Heat-bath dynamics of the 4-state Potts chain

Each site of an infinite chain has one of the colours a, b, c, d. A configuration's weight has a factor 6 for each pair of equal neighbours and 2 for each a. At rate 1 each site is redrawn given all the others. Bound the generator's gap Δ in equilibrium.

All bounds are rounded outwards (lower ones down, upper ones up). The percentage width comes from the printed bounds, as does the percentage after “at least”, which is rounded down.

Minus the generator is H = Σhᵢ, with projectors hᵢ = 1 − (conditional average over site i). In each context, with a dot for that site, the odds of a:b:c:d are
72:1:1:1 in a·a
12:6:1:1 in a·b b·a
12:1:6:1 in a·c c·a
12:1:1:6 in a·d d·a
2:36:1:1 in b·b
2:6:6:1 in b·c c·b
2:6:1:6 in b·d d·b
2:1:36:1 in c·c
2:1:6:6 in c·d d·c
2:1:1:36 in d·d

Path coupling gives Δ ≥ κ if a one-site difference between two copies always heals faster, by κ, than it spreads. The difference heals at rate 1, and spreads at the total variation by which it shifts a neighbour's law. When the site beyond is a, b, c, d, that is:
difference | either side | worst total
a/b | 9/25, 3/5, 7/15, 7/15 | 6/5
a/c | 9/25, 7/15, 3/5, 7/15 | 6/5
a/d | 9/25, 7/15, 7/15, 3/5 | 6/5
b/c | 1/4, 1/2, 1/2, 1/3 | 1
b/d | 1/4, 1/2, 1/3, 1/2 | 1
c/d | 1/4, 1/3, 1/2, 1/2 | 1
So κ = 1 − 6/5 = −1/5, which fails.

On 2 free sites (in parentheses) between fixed ones, the nonzero blocks of H are
a(16 fillings, from aa)a: eigenvalues 0, 16/25, 3/4 (×2), 5/4 (×2), 34/25, …
a(16 fillings, from aa)b (and 5 more with this spectrum): eigenvalues 0, 0.565, 0.672, (6 − √3)/6, (6 + √3)/6, …
b(16 fillings, from aa)b (and 2 more with this spectrum): eigenvalues 0, (31 − √31)/60, (31 + √31)/60, 2/3, 4/3, …
b(16 fillings, from aa)c (and 5 more with this spectrum): eigenvalues 0, 1/2, (77 − √969)/80, (83 − √969)/80, (77 + √969)/80, …

A short certificate, checked exactly, is M = 0.5{h₁,h₂} + 0.5{h₂,h₃} + {h₁,h₃} + ΣᵢΣ_P aᵢ(P) Pᵢ ≥ 0, where h = ΣP, with one projector P for each context:
context | a₁, a₂, a₃ | 1 − Σa
a·a | 0.42, 0.1, 0.42 | 0.06
a·b, a·c, a·d | 0.11, 0.42, 0.41 | 0.06
b·a | 0.4, 0.4, 0.14 | 0.06
b·b, c·c, d·d | 0.15, 0.65, 0.14 | 0.06
b·c, b·d, c·b, c·d, d·b, d·c | 0.2, 0.5, 0.24 | 0.06
c·a, d·a | 0.4, 0.42, 0.12 | 0.06
The anticommutators have total weight 1 at each distance up to 2, as in H², and farther terms commute and have products ≥ 0. So the translates of M add up to at most H² − 0.06H, and Δ ≥ 0.06.

The transfer matrix on a, b, c, d is [[12,1,1,1], [2,6,1,1], [2,1,6,1], [2,1,1,6]]. From (x − 5)²(x² − 20x + 90) = 0 its top eigenvalue is 10 + √10, with left vector (1, 0.1937, 0.1937, 0.1937) and right (1, 0.3874, 0.3874, 0.3874). Unrounded, these give P(aa) = 0.744, P(ab) = 0.0240, P(ac) = 0.0240, P(ad) = 0.0240, P(ba) = 0.0240, P(bb) = 0.0279, P(bc) = 0.00465, P(bd) = 0.00465, P(ca) = 0.0240, P(cb) = 0.00465, P(cc) = 0.0279, P(cd) = 0.00465, P(da) = 0.0240, P(db) = 0.00465, P(dc) = 0.00465, P(dd) = 0.0279, which add up to 1 before rounding.

Upper bounds. A test function Σₓe^(ikx)uₓ gives Δ ≤ f/S, its Dirichlet form over its variance, per site. Below, [w] is 1 where the string w occurs and 0 elsewhere. For u = [aa] at k = 0, f sums probability × rate × |change|² over one direction of each move that contributes: a(b→a)a 0.00942 × 24/25 × 4; a(b→a)b 0.0110 × 3/5 × 1; a(b→a)c 0.00183 × 3/5 × 1; a(b→a)d 0.00183 × 3/5 × 1; a(c→a)a 0.00942 × 24/25 × 4; a(c→a)b 0.00183 × 3/5 × 1; a(c→a)c 0.0110 × 3/5 × 1; a(c→a)d 0.00183 × 3/5 × 1; a(d→a)a 0.00942 × 24/25 × 4; a(d→a)b 0.00183 × 3/5 × 1; a(d→a)c 0.00183 × 3/5 × 1; a(d→a)d 0.0110 × 3/5 × 1; b(b→a)a 0.0110 × 3/5 × 1; b(c→a)a 0.00183 × 3/5 × 1; b(d→a)a 0.00183 × 3/5 × 1; c(b→a)a 0.00183 × 3/5 × 1; c(c→a)a 0.0110 × 3/5 × 1; c(d→a)a 0.00183 × 3/5 × 1; d(b→a)a 0.00183 × 3/5 × 1; d(c→a)a 0.00183 × 3/5 × 1; d(d→a)a 0.0110 × 3/5 × 1. S is the Fourier sum of the covariances at all distances, and both come from unrounded values. The best few distinct bounds from each length of string, with k the best multiple of π/2 or π/3 for each u:
u | mean | covariance at distance 0, 1, … | k | S | f | Δ ≤
[a] | 0.816 | 0.150, 0.0779, 0.0405 | 0 | 0.474 | 0.0854 | 0.181
[b] | 0.0613 | 0.0575, 0.0242, 0.0104 | 0 | 0.1436 | 0.03928 | 0.274
[a] − [b] | 0.755 | 0.308, 0.154, 0.0779 | 0 | 0.934 | 0.182 | 0.195
[b] − [c] | 0 | 0.123, 0.0465, 0.0177 | 0 | 0.273 | 0.0894 | 0.328
[aa] | 0.744 | 0.190, 0.125, 0.0648 | 0 | 0.709 | 0.161 | 0.228
[bb] | 0.0279 | 0.0271, 0.0119, 0.00502 | 0 | 0.0689 | 0.0255 | 0.371
Optimizing u on 2, 3, 4 sites (12, 48, 192 parameters, 0.3 s) gives Δ ≤ 0.179, 0.175, 0.174 at k = 0.

Lower bounds. Let εₘ be the least nonzero level of m consecutive terms with the worst fixed boundary. Terms more than 1 apart commute, so their products are ≥ 0, and ‖h‖ ≤ 1. Squaring the block and adding its translates, as Knabe did, then gives Δ ≥ (mεₘ − 1)/(m − 1), which no length below makes positive. More flexibly, a semidefinite program makes Σᵢⱼhᵢhⱼ/(m − |i − j|) − γΣhᵢ/m + Y⊗1 − 1⊗Y ≥ 0 on the block, where Y acts on the excited states of m − 1 terms, within each class of strings that they connect. Over all translates Y cancels and only distant products are missing, so H² ≥ γH and Δ ≥ γ.
m | largest matrix | εₘ ≥ | that boundary | unknowns in Y | γ | seconds
2 | 16 | 0.4238 | b…b | 96 | 0.0413 | 0.1
3 | 64 | 0.2580 | b…b | 1920 | 0.103 | 4
4 | 256 | 0.1987 | b…b | – | not run | 0.6

What mattered at m = 3. Each version of that inequality is limited by a worst block state (uncertified), whose products at distance 0, 1, … add up to about the best γ, in units of its energy. With Y = 0 it has 25, 50, 25% of its energy on successive terms (averaged over degenerate states), whereas Y forces equal shares.
version | % of its energy in the leading contexts | products by distance | γ
Y = 0 | b·b: 12.6, c·c: 12.6, d·d: 12.6, a·b: 7.3, the rest: 54.9 | 1.000, −1.115, 0.008 | none
no products beyond distance 1 | b·b: 10, c·c: 10, d·d: 10, a·b: 8, the rest: 62 | 1.0000, −0.9522 | 0.0477
full | a·b: 10, a·c: 10, a·d: 10, b·a: 10, the rest: 60 | 1.000, −0.918, 0.021 | 0.103

So 0.103 ≤ Δ ≤ 0.174, a width of 41% of the upper bound. The level ε₄ exceeds Δ by at least 14%.